Temple's bound for an excited level of He₂H₂⁵⁺ as a trapezoid

Nuclei 1,2 (charge 1) are at height z = 0, 0.6 from the z axis, at azimuths 0° and 180°; nuclei 3,4 (charge 2) are at height z = 0.96, 1.2 from the z axis, at azimuths 0° and 180°. They are held fixed. An electron in ℝ³, at distances r₁, …, r₄ from them, has H = −½Δ − 1/r₁ − 1/r₂ − 2/r₃ − 2/r₄ in atomic units. We enclose the lowest level E that transforms like x under C₂v, about the centroid, from a trial function's mean ⟨H⟩ and variance σ².

Bounds are rounded outwards (lower ones down, upper ones up), and gaps come from the printed numbers. Each basis's ⟨H⟩ and Eckart's numerator are rounded up, and ρ and Eckart's denominator down.

The point group C₂v makes the sites within {1,2} and {3,4} equivalent. The distances, which the sums use unrounded, are
site | to 1 | to 2 | to 3 | to 4 | others' charge/distance, summed
1 | 0 | 1.2 | 1.13 | 2.04 | 3.58
3 | 1.13 | 2.04 | 0 | 2.4 | 2.21

All trial functions below have E's symmetry. If ρ is at most the next level of that symmetry, then ⟨(H−E)(H−ρ)⟩ ≥ 0, so E ≥ ⟨H⟩ − σ²/(ρ − ⟨H⟩) once ⟨H⟩ < ρ. Birman–Schwinger with N Sturmian shells on each of the 4 sites and a bounded tail certifies these floors under the first three such levels:
N | lowest | second | third | time
2 | −5.66 | −3.54 | −2.76 | 30 ms
4 | −4.44 | −2.45 | −1.88 | 30 ms
6 | −4.25 | −2.28 | −1.77 | 50 ms
8 | −4.20 | −2.25 | −1.75 | 0.1 s
12 | −4.17 | −2.23 | −1.74 | 1.0 s
15 | −4.157 | −2.224 | −1.735 | 4.0 s
So take ρ = −2.23.

As a first trial function u, add up
e^(−0.5rᵢ²) + 3e^(−2.5rᵢ²) for i = 1, and its negative for i = 2;
2e^(−0.5rᵢ²) + 10e^(−2.5rᵢ²) + 6e^(−15rᵢ²) for i = 3, and its negative for i = 4.
With T = −½Δ and V = T − H, normalized u has ⟨T⟩ = 2.57, ⟨V⟩ = 6.65, ‖Tu‖² = 19.72, 2⟨Tu,Vu⟩ = 59.37 and ⟨V²⟩ = 60.88. So ⟨H⟩ is in [−4.08, −4.07] and σ² = ‖Hu‖² − ⟨H⟩² ≈ 19.72 − 59.37 + 60.88 − 16.62, from unrounded integrals, is at most 4.62, which gives E ≥ −4.08 − 4.62/1.84 ≥ −6.60.

Now give each site Gaussians with exponents 0.05×2.5ʲ, j = 0–32 for s, 0–16 for p, 0–7 for d and 2–5 for f, and keep their combinations of that symmetry; the interval integrals take 11 s. Temple uses the Ritz vector, and Lehmann's bound is Temple's maximized over the basis, which grows in j or in angular momentum, whichever gives the smaller σ². The split is the percentage of σ² within 0.05 of a site, from 0.05 to 0.5, and beyond 0.5 (uncertified).
basis | size | ⟨H⟩ | σ² ≤ | split | Temple | Lehmann | its gap/(−E)
s, j≤4 | 10 | −3.975 | 5.13 | 37/53/10 | −6.92 | −5.51 | 37%
s, j≤7 | 16 | −4.120 | 3.13 | 83/14/3 | −5.78 | −4.98 | 21%
s, j≤11 | 24 | −4.124 | 0.717 | 81/8/11 | −4.51 | −4.43 | 7.4%
s, j≤16 | 34 | −4.1246 | 0.196 | 32/26/42 | −4.229 | −4.207 | 2.0%
sp, j≤16 | 102 | −4.1478 | 0.0644 | 92/3/5 | −4.182 | −4.176 | 0.68%
sp, j≤21 | 112 | −4.14782 | 0.0115 | 54/18/28 | −4.1539 | −4.1534 | 0.13%
sp, j≤26 | 122 | −4.14782 | 0.00599 | 13/33/54 | −4.1510 | −4.1506 | 0.067%
spd, j≤26 | 170 | −4.148131 | 0.000881 | 70/11/19 | −4.14860 | −4.14858 | 0.011%
spd, j≤32 | 182 | −4.148131 | 0.000313 | 14/33/53 | −4.14830 | −4.14828 | 0.0036%
spdf, j≤32 | 214 | −4.1481396 | 0.000101 | 46/21/33 | −4.148193 | −4.148184 | 0.0011%
In the last row Temple's bound is 0.000101/1.92 ≈ 5.3×10⁻⁵ under ⟨H⟩, and beats the Sturmian floor −4.157.

Raising the top exponent from 116415 to 1.1×10⁷ divides σ² by 5.6 and lifts Temple's bound by 0.028, while the unrounded ⟨H⟩ moves by 2×10⁻⁸. A missing cusp costs variance in proportion to (charge × ψ)² at the site. The best ψ has |ψ| = 0.30 at {1,2} and |ψ| = 1.2 at {3,4}, which, counting every site, predicts shares of 2% and 98%; within 0.05 of the sites, the row sp, j≤16 has 2% and 98%. In the row s, j≤4, Lehmann's vector cuts Temple's error, measured from −4.1481396, 2.0-fold although only 59% of it is the wanted state; 22% is the last row's second Ritz state, at −2.22.

Leaving out some of the 214 functions moves the two unrounded bounds as follows:
left out | ⟨H⟩ rises by | Lehmann falls by
j>11 | 1.8×10⁻⁵ | 0.14
exponents up to 0.125 | 3.0×10⁻⁷ | 2.9×10⁻⁷
p | 0.00047 | 0.0045
d | 0.00022 | 0.0017
f | 8.4×10⁻⁶ | 9.5×10⁻⁵
those on {1,2} | 0.0073 | 0.0073
those on {3,4} | 0.25 | 0.36

With ρ = −3.54 from N = 2, Temple's last gap would be 0.00017 in place of 5.3×10⁻⁵. Lehmann's method with two levels under ρ = −1.74 gives E ≥ −4.148175. Its floor for the second level of this symmetry, with the second Ritz value, puts that level in [−2.219836, −2.219764], which is [1.92830, 1.92842] above E. By Eckart's inequality, at most (⟨H⟩ − E)/(ρ − E) ≤ 3.6×10⁻⁵/1.91 ≤ 1.9×10⁻⁵ of the last Ritz vector's squared norm lies outside the true state. Altogether −4.148175 ≤ E ≤ −4.1481396.